Ternary alloy on the tetragonal lattice of chains: how to share the energy among clusters

The infinite tetragonal lattice of chains consists of the integer points (x, y, z), with metric R² = 3x² + 3y² + z². Each site holds an atom X, Y or Z. An X or Y has the energy −μ, and a pair of them has V, labelled by its symmetry class and species. Z has no energy.

class | R² | example | pairs per site
1 | 1 | (0,0,0) to (0,0,1) | 1
2 | 3 | (0,0,0) to (1,0,0) | 2

Bound the ground-state energy per site, E₀, for (V₁_XX, V₁_YY, V₁_XY, V₂_XX, V₂_YY, V₂_XY, μ_X, μ_Y) = (20, 8, 12, 3, 5, −5, 18, 14), (10, 11, 3, 2, −2, 1, 11, 12) and (20, −14, 8, 9, 6, 2, 26, 18).

With θ and P the fractions of sites and of ordered pairs that hold those species, the energy per site is E = V₁_XX P₁_XX + V₁_YY P₁_YY + 2V₁_XY P₁_XY + 2V₂_XX P₂_XX + 2V₂_YY P₂_YY + 4V₂_XY P₂_XY − μ_X θ_X − μ_Y θ_Y. If a cluster's energy ε averages to E over its symmetry images, then E₀ ≥ min ε. Equal shares divide each coefficient by the number of such terms in the cluster. Optimized shares, from a linear program, move weight between terms that are congruent under the lattice's symmetries. Consistent marginals also allow differences of congruent products that are not in H, which average to zero too. Every bound is checked exactly on all states. The clusters need not be nested, and a site's letter also stands for its value.

sites | cluster | terms in θ_X, θ_Y, P₁_XX, P₁_YY, P₁_XY, P₂_XX, P₂_YY, P₂_XY | states up to symmetry
4 | a (0,0,0), b (1,0,0), c (0,0,1), d (1,0,1) | 4, 4, 2, 2, 4, 2, 2, 4 | 27
5 | a (0,0,−1), b (−1,0,0), c (0,0,0), d (1,0,0), e (0,0,1) | 5, 5, 2, 2, 4, 2, 2, 4 | 108
6 | a (0,0,0), b (1,0,0), c (0,0,1), d (1,0,1), e (0,0,2), f (1,0,2) | 6, 6, 4, 4, 8, 3, 3, 6 | 216
8 | a (0,0,0), b (1,0,0), c (0,1,0), d (1,1,0), e (0,0,1), f (1,0,1), g (0,1,1), k (1,1,1) | 8, 8, 4, 4, 8, 8, 8, 16 | 549

The 4-site cluster can be checked by hand. The table below lists its states up to symmetry, with their sums of the terms in θ_X, θ_Y, P₁_XX, P₁_YY, P₁_XY, P₂_XX, P₂_YY, P₂_XY, and their energies.
For (20, 8, 12, 3, 5, −5, 18, 14), equal shares for (θ_X, θ_Y, P₁_XX, P₁_YY, P₁_XY, P₂_XX, P₂_YY, P₂_XY) are (−9/2, −7/2, 10, 4, 6, 3, 5, −5), which gives ε₁ ≥ −14.
For (10, 11, 3, 2, −2, 1, 11, 12), equal shares are (−11/4, −3, 5, 11/2, 3/2, 2, −2, 1), which gives ε₂ ≥ −37/4.
For (20, −14, 8, 9, 6, 2, 26, 18), equal shares are (−13/2, −9/2, 10, −7, 4, 9, 6, 2), which gives ε₃ ≥ −41/2.

abcd | sums of its terms | 2ε₁ | 4ε₂ | 2ε₃
ZZZZ | 0, 0, 0, 0, 0, 0, 0, 0 | 0 | 0 | 0
ZZZX | 1, 0, 0, 0, 0, 0, 0, 0 | −9 | −11 | −13
ZZZY | 0, 1, 0, 0, 0, 0, 0, 0 | −7 | −12 | −9
ZZXX | 2, 0, 0, 0, 0, 1, 0, 0 | −12 | −14 | −8
ZZXY | 1, 1, 0, 0, 0, 0, 0, 1 | −26 | −19 | −18
ZZYY | 0, 2, 0, 0, 0, 0, 1, 0 | −4 | −32 | −6
ZXZX | 2, 0, 1, 0, 0, 0, 0, 0 | 2 | −2 | −6
ZXZY | 1, 1, 0, 0, 1, 0, 0, 0 | −4 | −17 | −14
ZXXZ | 2, 0, 0, 0, 0, 0, 0, 0 | −18 | −22 | −26
ZXXX | 3, 0, 1, 0, 0, 1, 0, 0 | −1 | −5 | −1
ZXXY | 2, 1, 0, 0, 1, 0, 0, 1 | −23 | −24 | −23
ZXYZ | 1, 1, 0, 0, 0, 0, 0, 0 | −16 | −23 | −22
ZXYX | 2, 1, 1, 0, 0, 0, 0, 1 | −15 | −10 | −11
ZXYY | 1, 2, 0, 0, 1, 0, 1, 0 | −1 | −37 | −11
ZYZY | 0, 2, 0, 1, 0, 0, 0, 0 | −6 | −2 | −32
ZYXX | 2, 1, 0, 0, 1, 1, 0, 0 | −7 | −20 | −9
ZYXY | 1, 2, 0, 1, 0, 0, 0, 1 | −25 | −9 | −41
ZYYZ | 0, 2, 0, 0, 0, 0, 0, 0 | −14 | −24 | −18
ZYYX | 1, 2, 0, 0, 1, 0, 0, 1 | −21 | −25 | −19
ZYYY | 0, 3, 0, 1, 0, 0, 1, 0 | −3 | −22 | −29
XXXX | 4, 0, 2, 0, 0, 2, 0, 0 | 16 | 12 | 24
XXXY | 3, 1, 1, 0, 1, 1, 0, 1 | −6 | −7 | 2
XXYY | 2, 2, 0, 0, 2, 1, 1, 0 | 8 | −34 | 2
XYXY | 2, 2, 1, 1, 0, 0, 0, 2 | −24 | 4 | −30
XYYX | 2, 2, 0, 0, 2, 0, 0, 2 | −28 | −26 | −20
XYYY | 1, 3, 0, 1, 1, 0, 1, 1 | −10 | −23 | −30
YYYY | 0, 4, 0, 2, 0, 0, 2, 0 | 8 | −20 | −40

For (20, 8, 12, 3, 5, −5, 18, 14), take species Y where x + y + z ≡ 0 mod 2; otherwise species X (2-site cell). Its moments (θ_X, θ_Y, P₁_XX, P₁_YY, P₁_XY, P₂_XX, P₂_YY, P₂_XY) are (1/2, 1/2, 0, 0, 1/2, 0, 0, 1/2), so E₀ ≤ −14. The table gives a lowest state of each cluster under equal shares, and its lower bounds. Gaps, in brackets, are relative to the ordering energy (a uniformly random configuration’s energy minus this one’s), −16/3 + 14 = 26/3. An entry “same” repeats the bound to its left.

sites | lowest state | equal | optimized | marginals
4 | XYYX | −14 | same | same
5 | ZXYXZ | −20 (69%) | −44/3 (7.7%) | −14
6 | XYZZXY | −52/3 (38%) | −14 | same
8 | XYYXYXXY | −14 | same | same

So E₀ = −14. On 5 sites equal shares pick ZXYXZ, which, averaged over the cluster's symmetries, gives ⟨bˣ⟩ = 1 but ⟨aˣ⟩ = 0 (aˣ is 1 if a holds X, and otherwise 0), although these are congruent. On 5 sites optimized shares still allow ZYXYZ (1/3), XZZZX (1/3) and YXYXY (1/3), which give ⟨aˣbʸ⟩ = 0 but ⟨aʸbˣ⟩ = 1/3.

For (10, 11, 3, 2, −2, 1, 11, 12), take species X where 2x + 2y + z ≡ 0 mod 4; species Z for 2; otherwise species Y (4-site cell). Its moments are (1/4, 1/2, 0, 0, 1/4, 0, 1/2, 0), so E₀ ≤ −37/4. Gaps, in brackets, are relative to the ordering energy, −38/9 + 37/4 = 181/36. Consistent marginals gain nothing over optimized shares on these clusters.

sites | lowest state | equal | optimized
4 | ZXYY | −37/4 | same
5 | XYYYX | −63/5 (67%) | −37/4
6 | YYZXYY | −11 (35%) | −37/4
8 | ZXXZYYYY | −37/4 | same

So E₀ = −37/4. On 5 sites equal shares pick XYYYX, which gives ⟨cˣ⟩ = 0 but ⟨aˣ⟩ = 1.

For (20, −14, 8, 9, 6, 2, 26, 18), take species X at (0,0,0); species Z at (0,0,1); otherwise species Y, with periods (0,0,2), (1,1,0), (1,−1,0) (4-site cell). Its moments are (1/4, 1/2, 0, 1/2, 0, 0, 0, 1/4), so E₀ ≤ −41/2. Gaps, in brackets, are relative to the ordering energy, −8 + 41/2 = 25/2. Consistent marginals gain nothing over optimized shares on these clusters.

sites | lowest state | equal | optimized
4 | ZYXY | −41/2 | same
5 | YXYXY | −156/5 (86%) | −41/2
6 | XYZYXY | −22 (12%) | −41/2
8 | ZYYZXYYX | −41/2 | same

So E₀ = −41/2. On 5 sites equal shares pick YXYXY, which gives ⟨bˣcʸ⟩ = 1 but ⟨bʸcˣ⟩ = 0.

The linear programs for the two largest clusters took 0.08 s on 6 sites and 0.2 s on 8 sites.